Uncertainty principles compared for a three-term power-law potential in three dimensions

(a) A particle in three dimensions has H = −∇² + V with V = r³ + r²/2 + 2/r² (ħ²/2m = 1). E₀ is its lowest energy. Find which inequalities for the kinetic energy T bound E₀, and how well.
(b) A particle in three dimensions has H = −∇² + V with V = r³ + r²/2 + 4/r² (ħ²/2m = 1). E₀ is its lowest energy with angular momentum ℓ = 1. The rest is as in (a).
(c) A particle in three dimensions has H = −∇² + V with V = r³ + r²/2 + 8/r² (ħ²/2m = 1). E₀ is its lowest energy with angular momentum ℓ = 3. The rest is as in (a).

Bounds are rounded outwards (lower ones down, upper ones up). Gaps and percentages come from the rounded numbers as printed.

(a) The ground state has no node, so work among radial states. Here ∇²ψ = ψ″ + 2ψ′/r, with weight r².

The radial field r^q has divergence (q + 2)r^(q − 1), so Cauchy–Schwarz gives 4T⟨r^(2q)⟩ ≥ (q + 2)²⟨r^(q − 1)⟩². The power means ⟨r^k⟩^(1/k) grow with k.

Hardy, q = −1. T ≥ (1/4)⟨1/r²⟩, so H ≥ U = r³ + r²/2 + 9/(4r²), and
  r²(U − 93/25) = r⁵ + r⁴/2 − 93r²/25 + 9/4 = r(r − 1)²(r² + 5r/2 + 4) + (16/9)(r − 9/8)² + r²/450 ≥ 0
gives E₀ ≥ 93/25 = 3.72.

Coulomb, q = 0. With s = 1/⟨1/r⟩, T ≥ 1/s², while ⟨r³⟩ ≥ s³, ⟨r²⟩ ≥ s² and ⟨1/r²⟩ ≥ 1/s². So ⟨H⟩ ≥ F = s³ + s²/2 + 3/s², and
  s²(F − 35/8) = s⁵ + s⁴/2 − 35s²/8 + 3 = (s − 11/10)²(s³ + 27s²/10 + 473s/100 + 441/250) + (s − 737/800)² + 53947/3200000 ≥ 0
gives E₀ ≥ 35/8 = 4.375.

Heisenberg, q = 1. With s = √⟨r²⟩, T ≥ 9/(4s²), while ⟨r³⟩ ≥ s³, ⟨r²⟩ = s² and ⟨1/r²⟩ ≥ 1/s². So ⟨H⟩ ≥ F = s³ + s²/2 + 17/(4s²), and
  s²(F − 43/8) = s⁵ + s⁴/2 − 43s²/8 + 17/4 = s(s − 7/6)²(s² + 17s/6 + 21/4) + (163/54)(s − 3087/2608)² + 1741/83456 ≥ 0
gives E₀ ≥ 43/8 = 5.375.

Upper bound. The mean energy of any trial state is at least E₀. The state ψ = r e^(−a²r²/2) has ⟨rⁿ⁺²⟩/⟨rⁿ⟩ = (n + 5)/(2a²) and ⟨r⟩ = 8/(3√π·a), and kinetic energy 7a²/6. So ⟨H⟩ = 7a²/6 + 8/(√π·a³) + 5/(4a²) + 4a²/3, which has a minimum near a = 1.27, and a = 5/4 gives E₀ ≤ 175/96 + 512/(125√π) + 4/5 + 25/12 < 7.018.

So 5.375 ≤ E₀ ≤ 7.018, a gap of 47% of the zero-point energy (3.50). Numerically (uncertified) E₀ ≈ 6.9998. On the same scale the lower bounds 3.720, 4.375 and 5.375 miss it by 94%, 75% and 46%, and the upper by 0.52%.

(b) Writing ψ = rYf(r), with Y a spherical harmonic, makes f a radial function in 5 dimensions, with ∇²f = f″ + 4f′/r and weight r⁴.

The radial field r^q has divergence (q + 4)r^(q − 1), so Cauchy–Schwarz gives 4T⟨r^(2q)⟩ ≥ (q + 4)²⟨r^(q − 1)⟩².

Hardy, q = −1. T ≥ (9/4)⟨1/r²⟩, so H ≥ U = r³ + r²/2 + 25/(4r²), and
  r²(U − 107/16) = r⁵ + r⁴/2 − 107r²/16 + 25/4 = (r − 5/4)²(r³ + 3r² + 95r/16 + 1703/768) + (961/768)(r − 185/124)² ≥ 0
gives E₀ ≥ 107/16 > 6.687.

Coulomb, q = 0. With s = 1/⟨1/r⟩, T ≥ 4/s², while ⟨r³⟩ ≥ s³, ⟨r²⟩ ≥ s² and ⟨1/r²⟩ ≥ 1/s². So ⟨H⟩ ≥ F = s³ + s²/2 + 8/s², and
  s²(F − 31/4) = s⁵ + s⁴/2 − 31s²/4 + 8 = (s − 4/3)²(s³ + 19s²/6 + 20s/3 + 25/6) + (25/108)(s − 8/5)² ≥ 0
gives E₀ ≥ 31/4 = 7.75.

Heisenberg, q = 1. With s = √⟨r²⟩, T ≥ 25/(4s²), while ⟨r³⟩ ≥ s³, ⟨r²⟩ = s² and ⟨1/r²⟩ ≥ 1/s². So ⟨H⟩ ≥ F = s³ + s²/2 + 41/(4s²), and
  s²(F − 447/50) = s⁵ + s⁴/2 − 447s²/50 + 41/4 = (s − 7/5)²(s³ + 33s²/10 + 182s/25 + 372/125) + 2(s − 371/250)² + 783/62500 ≥ 0
gives E₀ ≥ 447/50 = 8.94.

Upper bound. The state f = r e^(−a²r²/2) has ⟨rⁿ⁺²⟩/⟨rⁿ⟩ = (n + 7)/(2a²) and ⟨r⟩ = 16/(5√π·a), and kinetic energy 19a²/10. So ⟨H⟩ = 19a²/10 + 64/(5√π·a³) + 7/(4a²) + 8a²/5, which has a minimum near a = 1.30, and a = 13/10 gives E₀ ≤ 3211/1000 + 12800/(2197√π) + 175/169 + 338/125 < 10.238.

So 8.940 ≤ E₀ ≤ 10.238, a gap of 26% of the height above the bottom of the well (5.02). Numerically (uncertified) E₀ ≈ 10.2247. On the same scale the lower bounds 6.687, 7.750 and 8.940 miss it by 70%, 49% and 26%, and the upper by 0.26%.

(c) Writing ψ = r³Yf(r), with Y a spherical harmonic, makes f a radial function in 9 dimensions, with ∇²f = f″ + 8f′/r and weight r⁸.

The radial field r^q has divergence (q + 8)r^(q − 1), so Cauchy–Schwarz gives 4T⟨r^(2q)⟩ ≥ (q + 8)²⟨r^(q − 1)⟩².

Hardy, q = −1. T ≥ (49/4)⟨1/r²⟩, so H ≥ U = r³ + r²/2 + 81/(4r²), and
  r²(U − 66/5) = r⁵ + r⁴/2 − 66r²/5 + 81/4 = (r − 8/5)²(r³ + 37r²/10 + 232r/25 + 628/125) + 2(r − 48/25)² + 197/12500 ≥ 0
gives E₀ ≥ 66/5 = 13.2.

Coulomb, q = 0. With s = 1/⟨1/r⟩, T ≥ 16/s², while ⟨r³⟩ ≥ s³, ⟨r²⟩ ≥ s² and ⟨1/r²⟩ ≥ 1/s². So ⟨H⟩ ≥ F = s³ + s²/2 + 24/s², and
  s²(F − 439/30) = s⁵ + s⁴/2 − 439s²/30 + 24 = (s − 5/3)²(s³ + 23s²/6 + 10s + 417/85) + (1444/459)(s − 69/38)² ≥ 0
gives E₀ ≥ 439/30 > 14.63.

Heisenberg, q = 1. With s = √⟨r²⟩, T ≥ 81/(4s²), while ⟨r³⟩ ≥ s³, ⟨r²⟩ = s² and ⟨1/r²⟩ ≥ 1/s². So ⟨H⟩ ≥ F = s³ + s²/2 + 113/(4s²), and
  s²(F − 193/12) = s⁵ + s⁴/2 − 193s²/12 + 113/4 = s(s − 7/4)²(s² + 4s + 175/16) + (955/96)(s − 5145/3056)² + 83609/1564672 ≥ 0
gives E₀ ≥ 193/12 > 16.08.

Upper bound. The state f = r e^(−a²r²/2) has ⟨rⁿ⁺²⟩/⟨rⁿ⟩ = (n + 11)/(2a²) and ⟨r⟩ = 256/(63√π·a), and kinetic energy 67a²/18. So ⟨H⟩ = 67a²/18 + 512/(21√π·a³) + 11/(4a²) + 16a²/9, which has a minimum near a = 1.35, and a = 4/3 gives E₀ ≤ 536/81 + 72/(7√π) + 99/64 + 256/81 < 17.13.

So 16.08 ≤ E₀ ≤ 17.13, a gap of 11% of the height above the bottom of the well (9.35). Numerically (uncertified) E₀ ≈ 17.108. On the same scale the lower bounds 13.20, 14.63 and 16.08 miss it by 42%, 27% and 11%, and the upper by 0.24%.